Magnetization steps of spins 3/2 on a cuboctahedron

All 12 sites have spin s = 3/2. H = Σ J Sᵢ·Sⱼ over 24 bonds:
J = 1 on the path 1–2–…–12, 1–3, 1–6, 1–7, 2–8, 2–9, 3–5, 4–9, 4–10, 5–11, 6–11, 7–12, 8–12, 10–12
Bound the lowest energy E(S) of each total spin. With M the total Sᶻ, which M are provably the ground state's in H − hM?

Bounds on E(S) are rounded outwards (lower ones down, upper ones up). Gaps, steps and percentages come from the printed numbers.

The polarized state has E(18) = 24×2.25 = 54. A magnon Σ uᵢS⁻ᵢ lowers this by ε if εuᵢ = Σⱼ J sⱼ(uᵢ − uⱼ). Here Σⱼ J sⱼ is 6 on every site, which leads to ε(ε − 3)³(ε − 6)³(ε − 9)⁵ = 0. The largest ε is 9 (5-fold). With each spin split into 2s spins 1/2, magnons are bosons whose hard cores and SᶻSᶻ repulsion (J > 0) only raise the energy, so E(18 − k) ≥ 54 − 9k, and ε is the saturation field. A mode with this ε has u = 1 on {1,8} and −1 on {2,7}, and 0 elsewhere. Another lives on {4,5,10,11}. No bond joins these sets, so the bound is attained for k ≤ 2, and M jumps by at least 2 at h = 9.

For S = 6, split H − 3M into solvable pieces and their symmetry images, whose minima add up to a lower bound. S(A) sums the spins on the sites A. M′ is a piece's own M:
  0.5 S(1,2,3)² − 1.5M′ is least at spin 1/2: 0.5×0.75 − 1.5×(1/2) = −0.375 [8 images]
The pieces' fields total 2×1.5 = 3 on every site. Subtract the squares' s(s+1) terms, 45. The sum is −8×0.375 − 45 = −48, so at M = S, E(S) ≥ −48 + 3S.

A moment bound minimizes ⟨H⟩ requiring only ⟨O†O⟩ ≥ 0 for spin polynomials O of a given degree (at degree 3, scalars and vectors on connected sites), and that S² acts as S(S+1) in the moments used. From degree 2 it also uses two facts about a sector's lowest state: ⟨[H, Sᵢ·Sⱼ×Sₖ]⟩ = 0, and ⟨[O, [H, O]]⟩ ≥ 0 for O = Σ c Sᵢ·Sⱼ. At S = 6 the sizes are 4 (<0.1 s), 73 (<0.1 s) and 489 (0.7 s) moments. Certified bounds on E(S), with the pieces retuned for each S:
S | multiplets | magnons ≥ | pieces ≥ | degree 1 ≥ | degree 2 ≥ | degree 3 ≥ | trial ≤
17 | 11 | 45.000 | 45.000 | 31.499 | 44.436 | 44.892 | 45.000
16 | 66 | 36.000 | 36.000 | 22.999 | 35.376 | 35.859 | 36.000
15 | 286 | 27.000 | 27.000 | 14.999 | 26.823 | 27.308 | 27.536
14 | 989 | 18.000 | 18.000 | 7.499 | 18.779 | 19.335 | 19.828
13 | 2871 | 9.000 | 11.000 | 0.499 | 11.246 | 11.851 | 12.456
12 | 7216 | 0.000 | 4.000 | −6.001 | 4.230 | 4.863 | 5.458
11 | 16,016 | −9.000 | −3.000 | −12.001 | −2.266 | −1.623 | −0.765
10 | 31,812 | −18.000 | −10.000 | −17.501 | −8.236 | −7.599 | −6.634
9 | 57,068 | −27.000 | −15.000 | −22.501 | −13.671 | −13.055 | −12.096
8 | 93,016 | −36.000 | −20.000 | −27.001 | −18.555 | −17.977 | −16.933
7 | 138,216 | −45.000 | −25.000 | −31.001 | −22.876 | −22.337 | −21.380
6 | 187,396 | −54.000 | −30.000 | −34.501 | −26.638 | −26.069 | −25.322
5 | 231,308 | −63.000 | −33.000 | −37.501 | −29.818 | −29.145 | −28.008
4 | 258,192 | −72.000 | −36.000 | −40.001 | −32.400 | −31.610 | −30.334
3 | 256,816 | −81.000 | −39.000 | −42.001 | −34.412 | −33.540 | −32.188
2 | 220,286 | −90.000 | −42.000 | −43.501 | −35.899 | −34.961 | −33.830
1 | 149,226 | −99.000 | −42.000 | −44.501 | −36.877 | −35.876 | −34.586
0 | 52,844 | −108.000 | −42.000 | −45.001 | −37.348 | −36.297 | −35.096

Relative to the spectrum's width, about 54 + 35.096 = 89.096, the worst gaps to the trial energies are 82% for magnons (at S = 0), 9.2% for pieces (at S = 2), 15% for degree 1 (at S = 17), 2.6% for degree 2 (at S = 1) and 1.5% for degree 3 (at S = 3).

M = S is lowest wherever its trial energy − hS is below the lower bound − hS′ of every other spin S′. That proves these steps below saturation:
  M = 15 between h = 27.536 − 19.335 = 8.201 and 36 − 27.536 = 8.464
  M = 16 between h = 36 − 27.308 = 8.692 and 45 − 36 = 9
The widest of these, at 8/9 of the full M, spans 3.4% of the saturation field. The table leaves M = 0, 1, 2, 3, 4, 5, 6, 7, 8, 9, 10, 11, 12, 13 and 14 undecided.